Critical couplings of the well 1/(1 + r³), from Birman–Schwinger traces

In the continuum in three dimensions, H = −∇² − g v(r) (ħ = 1, mass ½), with v(r) = 1/(1 + r³). Bound states with ℓ = 0 appear at couplings g₁ < g₂ < …. Bound the first two from the sums Tₙ = Σⱼ gⱼ⁻ⁿ, then repeat for ℓ = 1 and for ℓ = 2.

Bounds are rounded outwards (lower ones down, upper ones up). Percentages come from the printed numbers.

At zero energy the radial function is f, with f″ + 2f′/r = −g v f and f(0) = 1. It decays when the Jost function D(g) = f(∞) vanishes. Expanding f = Σ(−g)ⁿfₙ gives f₀ = 1 and fₙ₊₁(r) = ∫₀^r s v(s) [1 − s/r] fₙ(s) ds, and these nested integrals were enclosed with piecewise Taylor polynomials in 3.1 s. With D = Σ(−g)ⁿdₙ:

d₁ = ∫ r v dr ≈ 1.209200
d₂ ≈ 0.4324020, d₃ ≈ 0.07433822, d₄ ≈ 0.007533680, d₅ ≈ 0.0005041966, d₆ ≈ 0.00002396680

Decimals are shown rounded, and later steps use unrounded values. D is the determinant Π(1 − g/gⱼ) of a positive kernel, so T₁ = d₁, T₂ = d₁T₁ − 2d₂, and so on by Newton's identities:

T₂ ≈ 1.4621636 − 0.8648039 ≈ 0.5973597
T₃ ≈ 0.7223271 − 0.5228603 + 0.2230147 ≈ 0.4224815
T₄ ≈ 0.5108645 − 0.2582995 + 0.08988975 − 0.03013472 ≈ 0.3123200
T₅ ≈ 0.2327933, T₆ ≈ 0.1738179

Positivity means Tₙ^(−1/n) < g₁ < Tₙ₋₁/Tₙ. By Bonferroni's inequalities, the first zero of D cut off at order n is a lower bound for odd n and an upper one for even n. A validated node count gives 1.3386325 < g₁ < 1.3386326, and brackets give each printed bound's relative error, from the middle of that interval.

n | Tₙ^(−1/n) | Tₙ₋₁/Tₙ | zero at order n
1 | 0.82 (39%) | none | 0.82 (39%)
2 | 1.293 (3.4%) | 2.03 (52%) | none
3 | 1.3326 (0.45%) | 1.414 (5.6%) | 1.290 (3.6%)
4 | 1.33767 (0.072%) | 1.353 (1.1%) | 1.3441 (0.41%)
5 | 1.33846 (0.013%) | 1.3417 (0.23%) | 1.33829 (0.026%)
6 | 1.338600 (0.0024%) | 1.33930 (0.050%) | 1.338649 (0.0012%)

Four traces also define a 2×2 Ritz problem, (T₁ − gT₂)(T₃ − gT₄) = (T₂ − gT₃)², or g² − 15.51166g + 19.07028 = 0. Its roots G₁ ≈ 1.34626 and G₂ ≈ 14.165 give g₁ ≤ 1.3463, 1.9 times closer than T₃/T₄, and g₂ ≤ 14.17. Taking G₂⁻⁴ ≈ 0.0000248 out of T₄ raises that trace's bound from 1.337673 to g₁ ≥ 1.337699, which removes 2.7% of its error. Taking G₁⁻² ≈ 0.55175 out of T₂ gives g₂ ≥ 4.68, which is 20% below the node count's g₂ ≈ 5.8537.

For ℓ = 1, the kernel is [1 − (s/r)³]/3:
d₁ = ∫ r v dr/3 ≈ 0.4030665
d₂ ≈ 0.06717775, d₃ ≈ 0.006368653, d₄ ≈ 0.0003950516
T₂ ≈ 0.162462624 − 0.134355508 ≈ 0.02810712
T₃ ≈ 0.011329037 − 0.027077104 + 0.019105958 ≈ 0.003357891
T₄ ≈ 0.0013534535 − 0.0018881729 + 0.0025669907 − 0.0015802065 ≈ 0.0004520648
Then g² − 61.38611g + 393.7948 = 0, so 6.858 ≤ g₁ ≤ 7.28 and, from T₃, 10.9 ≤ g₂ ≤ 54.2.

For ℓ = 2, the kernel is [1 − (s/r)⁵]/5:
d₁ = ∫ r v dr/5 ≈ 0.2418399
d₂ ≈ 0.02609642, d₃ ≈ 0.001694185, d₄ ≈ 0.00007513588
T₂ ≈ 0.058486545 − 0.052192842 ≈ 0.006293703
T₃ ≈ 0.00152206854 − 0.00631115623 + 0.00508255405 ≈ 0.0002934664
T₄ ≈ 0.000070971879 − 0.000164243116 + 0.000409721480 − 0.000300543507 ≈ 0.00001590674
Then g² − 142.9540g + 2241.723 = 0, so 15.83 ≤ g₁ ≤ 18.0 and, from T₃, 20.2 ≤ g₂ ≤ 125.1.

In these two cases node counts give g₁ ≈ 6.9416 and 16.360, and g₂ ≈ 15.233 and 28.419, so g₂/g₁ goes from 4.37 to 2.19 and 1.74. Bargmann's 1/T₁ now falls short of g₁ by 64% and 75%, and T₂^(−1/2) by 14% and 23%. Since 14.17 < 15.83, the second ℓ = 0 level binds before the first ℓ = 2 level.